A moment bootstrap for the attractive Hubbard model on the rectangular lattice at n = 1/3

Spin-½ electrons move on an infinite two-dimensional lattice. The bond vectors, in the lattice basis, are of two types:
  α (chains): (1,0), with t = 1
  β (between chains): (0,1), with t = 0.3
Each site has four bonds.

  H = −Σ_bonds t T_ij + Σ_sites U d_i,

with T_ij = Σ_σ (c†_iσ c_jσ + h.c.), n_i = n_i↑ + n_i↓ and d_i = n_i↑ n_i↓. Here U = −8. There are n = 1/3 electrons per site, and e is the ground-state energy per site. Which families of operators raise the lower bound on e most?

Bounds on e are rounded outwards (lower ones down, upper ones up). Gaps and percentages come from the rounded bounds.

For any operators O_a, the matrix ⟨O_a† O_b⟩ is positive semidefinite. The expectation values (moments) of a ground state averaged over the symmetries of H obey this. So the least energy of all symmetric moments that do, and that have the given density, is a lower bound, which a sum of squares certifies. Sites are named by position, so 10 is the site at (1,0). The equation of motion
  [c↑(11), H] = −[c↑(01) + c↑(21)] − 0.3 [c↑(10) + c↑(12)] − 8 n↓(11) c↑(11)
suggests which O to try.

Positive density matrices on single bonds, kept throughout, give e ≥ −1.76009. At that optimum the amplitudes g = ⟨c†_i↑ c_j↑⟩ around a site have Σg² = 4 × 0.132² ≈ 0.070, within Pauli's limit ⟨n↑⟩(1 − ⟨n↑⟩) = 0.167 × 0.833 ≈ 0.139. Operators are taken from windows: those of radius 0 to 3, counted in bonds, around the sites 00 10 hold 2, 8, 18 and 32 sites. Taking as O every c_i and c†_i in the largest window gives −1.76007. That optimum has Σg² = 4 × 0.1316² ≈ 0.069. The site is empty, spin up, spin down or doubly occupied with probabilities 0.8012, 0.03215, 0.03215 and 0.1345, for which Cauchy–Schwarz allows 0.03215(√0.8012 + √0.1345)² ≈ 0.051, so no state has these moments. Adding b_iσ = (2n_i,−σ − 1)c_iσ gives −1.54358. With windows of radius 0, 1, 2 and 3 this bound is −1.76009, −1.55048, −1.54457 and −1.54358.

Upper bounds come from trial states. Uncorrelated sites, filled at random so as to minimize just the on-site terms, have energy −4/3. A BCS state (on-site pair amplitudes up to 0.35) gives e ≤ −1.48028. Separate strips holding 3/4 of the bonds, in matrix-product states of bond dimension 120, give e ≤ −1.49180. A gap is the distance from a lower bound to −1.49180, relative to the energy −4/3 + 1.49180 ≈ 0.15847 gained over the uncorrelated sites.

Each round now tries every remaining family and keeps the best. One-site operators fill the window of radius 2, and the others that of radius 1, which has 9 bonds. Here a pair i, j is a bond; a triple i, j, k is any three connected sites; l is two bonds from i; ñ_i = n_i − 1; S is the spin. Adjoints and all spin components are included. The 4-site ρ is the density matrix of the sites 00 01 10 11. A ground state also has ⟨[H, O]⟩ = 0, which is tried for number-conserving O of low degree whose equation needs no new moments. Trials above a size limit were skipped. Each entry is the rise of the rounded lower bound, in percent of the distance 0.05178 from −1.54358 to the upper bound, and 0 stands for anything under 0.05.
family | new moments at first | round 1 | round 2 | round 3 | round 4 | round 5 | round 6
{n_i, n_i², S_i, c†_i c_j} | 158 | 5.1 | 0.1 | 0 | 0 | 0 | 0
{c_i c_i, c_i c_j} | 56 | 0 | 0 | 0.2 | 0.1 | 0.1 | 0.1
ñ_i c_j | 142 | 53.5 | kept | kept | kept | kept | kept
S_i c_j | 164 | 47.4 | 3.4 | 1.3 | 0.9 | kept | kept
c†_i c_j c_j | 142 | 24.3 | 10.1 | kept | kept | kept | kept
S_i S_j | 27 | 0 | 0 | 0 | 0 | 0 | 0
S_i b_j | 164 | 7.8 | 2.4 | 0.5 | 0.7 | 0.4 | kept
c†_i c_j c_k | 1334 | 1.9 | not tried | not tried | not tried | not tried | not tried
c†_i c_l | 74 | 0 | 0 | 0 | 0 | 0 | 0
ñ_i c_l | 229 | 1.2 | 3.1 | 1.4 | kept | kept | kept
4-site ρ | 275 | 10.7 | 0.1 | 0.3 | 0.4 | 0.4 | 0.4
⟨[H, O]⟩ = 0 | 0 | no equations | no equations | no equations | no equations | 0.1 | 0.1
Once ñ_i c_j is in, the gain from ñ_i c_l grows from 1.2% to 3.1%. Most of what S_i c_j offered in round 1 is also supplied by ñ_i c_j.

In the ladder each row adds to those above it. The last columns are some uncertified means at one optimum. Sums and limits use their unrounded values.
added | moments | largest matrix | seconds for this solve alone | lower bound | gap | d_i | T_ij on α | T_ij on β | S_i·S_j on α | S_i·S_j on β | Σg² | its Cauchy–Schwarz limit
bonds only | 18 | 4 | <0.1 | −1.76009 | 169% | 0.134 | 0.528 | 0.528 | −0.049 | −0.049 | 0.070 | 0.052
c_i | 50 | 32 | <0.1 | −1.76007 | 169% | 0.134 | 0.526 | 0.526 | −0.048 | −0.048 | 0.069 | 0.051
b_i | 114 | 64 | 0.1 | −1.54358 | 33% | 0.143 | 0.356 | 0.149 | −0.018 | −0.001 | 0.019 | 0.039
ñ_i c_j | 256 | 82 | 0.2 | −1.51586 | 15% | 0.145 | 0.320 | 0.131 | −0.015 | −0.004 | 0.015 | 0.036
c†_i c_j c_j | 433 | 100 | 0.6 | −1.51063 | 12% | 0.146 | 0.310 | 0.121 | −0.013 | −0.002 | 0.014 | 0.035
ñ_i c_l | 741 | 124 | 1 | −1.50988 | 11% | 0.146 | 0.308 | 0.121 | −0.013 | −0.002 | 0.014 | 0.034
S_i c_j | 1020 | 142 | 2 | −1.50941 | 11% | 0.146 | 0.306 | 0.120 | −0.013 | −0.001 | 0.014 | 0.034
S_i b_j | 1357 | 160 | 4 | −1.50922 | 11% | 0.146 | 0.306 | 0.119 | −0.013 | −0.002 | 0.013 | 0.034
4-site ρ | 1538 | 160 | 5 | −1.50903 | 11% | 0.146 | 0.305 | 0.118 | −0.013 | −0.001 | 0.013 | 0.034
A spin with four neighbours has Σ_j S_i·S_j ≥ −1.5. In the row 'c_i', a site holds a spin with probability 0.064, which allows −0.096, yet the sum is −0.193. The later rows respect this to 0.01.

From the bound −1.50903 after round 6, leaving out c_i costs 0.02276; b_i costs 0.02201; ñ_i c_j costs 0.00357; c†_i c_j c_j costs 0.00253; ñ_i c_l costs 0.00060; S_i c_j costs 0.00029; S_i b_j costs 0.00019; 4-site ρ costs 0.00019.

The gap 0.01723 of the best bound splits among the terms of H by the difference of their uncertified means:
term | coefficient per site | mean in the bound | in the best trial state | part of the gap
d_i | −8 | 0.14602 | 0.14874 | −0.0218
T_ij on α bonds | −1 | 0.30535 | 0.28985 | 0.0155
T_ij on β bonds | −0.3 | 0.11830 | 0.04002 | 0.0235

Result: −1.50903 ≤ e ≤ −1.49180, a gap of 11%. The best mean-field energy found, −1.48028, is too high by 0.01152 to 0.02875.